The 4fδ level of NeLi¹²⁺ at R = 2 bohr

An electron in ℝ³ has H = −½Δ − 10/r_A − 3/r_B in atomic units, with A and B fixed 2 apart. In ξ = (r_A+r_B)/2 and η = (r_B−r_A)/2, 4fδ has axial angular momentum m = 2, no node in ξ and one node in η. We enclose the 4fδ eigenvalue E.

Bounds are rounded outwards (lower ones down, upper ones up). Gaps and percentages come from the printed numbers, unless stated otherwise.

At R = 0 the level is the 4f state of charge 13, at −169/32. 3dδ and 4fδ never cross, so at large R they end at −50/9 (n = 3 on A) and −25/8 (n = 4 on A), 4fδ with parabolic numbers n₁ = 0, n₂ = 1.

With E = −(1/2)p², 2r_Ar_B(H−E) splits into
X = −∂(ξ²−1)∂ + 4/(ξ²−1) + p²(ξ²−1) − 26ξ on ξ > 1 and Y = −∂(1−η²)∂ + 4/(1−η²) + p²(1−η²) − 14η on |η| < 1.
Let α be X's lowest eigenvalue, and β Y's second. Both grow with p, and they cancel at the p of 4fδ. So any p and λ with α ≥ λ ≥ −β prove E ≥ −(1/2)p², and the reverse inequalities prove the reverse.

For a lower bound take p = 3.07 and λ = −18.3, and put ν = 26/2p = 1300/307 and x = 6.14(ξ−1). Expand in Laguerre functions, f = x e^(−x/2) Σ cₖLₖ⁽²⁾(x), whose squared norms go as the binomials C(k+2,2). X is the diagonal 12.28(k+3/2) − ν(ν−1) − 26, plus D†D with D = x d/dx + x/2 − 993/307, minus 12.28/(x+12.28). D†D is a sum of squares that link neighbouring k. The last term is −1 plus more squares, since f²x/(x+12.28) is the minimum of (f−d)² + xd²/12.28 over a second series d with coefficients dₖ. Dropping the squares that reach k ≥ 3 can only lower X + 18.3. It leaves a diagonal tail ≥ 32.8 and this form, exact in the proof and rounded here:
−3.977c₀² + 24.91c₁² + 123.5c₂² + (2.235c₀ + 3c₁)² + 3(1.235c₁ + 4c₂)² + (c₀ − d₀)² + 3(c₁ − d₁)² + 6(c₂ − d₂)² + 0.2443(d₀ − d₁)² + 0.9772(d₁ − d₂)².
Gaussian elimination, here and below on the exact form, gives the pivots 1.24 (d₀), 1.21 (c₀), 4.14 (d₁), 3.54 (c₁), 6.69 (d₂), 113 (c₂). Each negative one counts an eigenvalue under λ, and with no negative pivot, α ≥ −18.3.

On series Σ (2l+1)uₗPₗ⁽²⁾(η) of associated Legendre functions, Y − 18.3 has the form Σ C(l+2,4)[(2l+1)(l²+l−32.3)uₗ² + 14(l+3)(uₗ−uₗ₊₁)² + 9.4249(l+3)(l+4)(uₗ−uₗ₊₂)²/(2l+3)]. Dropping the squares that reach l ≥ 9 leaves a tail ≥ 57.7 and this symmetric 7×7 band matrix:
l | diagonal | to l+1 | to l+2 | pivot
2 | −21.11 | −70 | −40.39 | −21.1
3 | −0.5857 | −420 | −219.9 | 232
4 | 989.6 | −1470 | −719.7 | 714
5 | 6551 | −3920 | −1827 | 2091
6 | 26245 | −8820 | −3958 | 10111
7 | 73080 | −17640 | – | 52708
8 | 163327 | – | – | 151711
With one negative pivot, β ≥ 18.3 and E ≥ −(1/2)(3.07)² ≥ −4.713.

For an upper bound keep every square, but set the coefficients with k ≥ 3 or l ≥ 9 to zero, which can only raise α and β. At p = 3.05, λ = −18.4 and ν = 260/61, X + 18.4 gives
−4.205c₀² + 23.99c₁² + 121.2c₂² + (2.262c₀ + 3c₁)² + 3(1.262c₁ + 4c₂)² + 6(0.2623c₂)² + (c₀ − d₀)² + 3(c₁ − d₁)² + 6(c₂ − d₂)² + 0.2459(d₀ − d₁)² + 0.9836(d₁ − d₂)² + 2.459d₂²,
which is about −0.70 at (d₀, c₀, d₁, c₁, d₂, c₂) = (5, 6, 0, −1, 0, 0), so α < −18.4. Y − 18.4 gives Σ C(l+2,4)[(2l+1)(l²+l−32.4)uₗ² + 14(l+3)(uₗ−uₗ₊₁)² + 9.3025(l+3)(l+4)(uₗ−uₗ₊₂)²/(2l+3)]:
l | diagonal | to l+1 | to l+2 | pivot
2 | −22.13 | −70 | −39.87 | −22.1
3 | −6.942 | −420 | −217.1 | 214
4 | 966.2 | −1470 | −710.4 | 635
5 | 6486 | −3920 | −1803 | 1349
6 | 26093 | −8820 | −3907 | −472
7 | 80452 | −17640 | – | 668515
8 | 208831 | – | – | 219427
With 2 negative pivots, β < 18.4 and E < −4.651.

Keeping N Laguerre and L Legendre terms, and tuning p, gives these bounds on E. The spreads are the distances between the two bounds on α, and on β, at the true p.
N | L | α spread | β spread | lower | upper | gap/(−E) | time
0 | 0 | – | – | −14.6 | none | – | 5 ms
2 | 3 | 0.1 | 6 | −5.77 | −4.43 | 29% | 7 ms
2 | 5 | 0.1 | 0.9 | −4.86 | −4.65 | 4.5% | 7 ms
3 | 7 | 8×10⁻⁵ | 0.006 | −4.6747 | −4.6735 | 0.026% | 7 ms
3 | 9 | 8×10⁻⁵ | 1×10⁻⁵ | −4.673628 | −4.673609 | 0.00041% | 8 ms
4 | 11 | 3×10⁻⁷ | 1×10⁻⁸ | −4.673614145 | −4.673614088 | 1.2×10⁻⁶% | 9 ms
The first row, with no squares, solves 6p + 13/p − 169/p² = 29. With long cuts but one whole group of squares omitted, the bound is −8.24 without 14(1−η) (76% too low), −6.95 without p²(1−η²) (49% too low), −5.29 without D†D (13% too low) and −4.718 without the differences of the dₖ (0.95% too low).

Uncertified, the eigenfunctions of X and Y for 4fδ have ⟨ξ⟩ = 1.686, ⟨ξ²⟩ = 2.983, ⟨η⟩ = 0.128 and ⟨η²⟩ = 0.233. So ⟨1/r_A⟩ = (1.686 + 0.128)/(2.983 − 0.233) = 0.660, ⟨1/r_B⟩ = (1.686 − 0.128)/(2.983 − 0.233) = 0.567. Their unrounded values give ⟨−½Δ⟩ = 3.62 and, by the virial theorem, dE/dR = 0.53.

Stretching NeLi¹²⁺ in 4fδ, cuts that reach a gap of 0.01% before rounding give:
R | p | N | L | E
1 | 1.6 | 3 | 6 | [−5.1644, −5.1641]
2 | 3.1 | 3 | 8 | [−4.6737, −4.6736]
3 | 4.4 | 3 | 9 | [−4.2279, −4.2276]
5 | 6.9 | 3 | 12 | [−3.7780, −3.7778]
8 | 11 | 3 | 15 | [−3.5237, −3.5235]
15 | 19 | 3 | 20 | [−3.3325, −3.3323]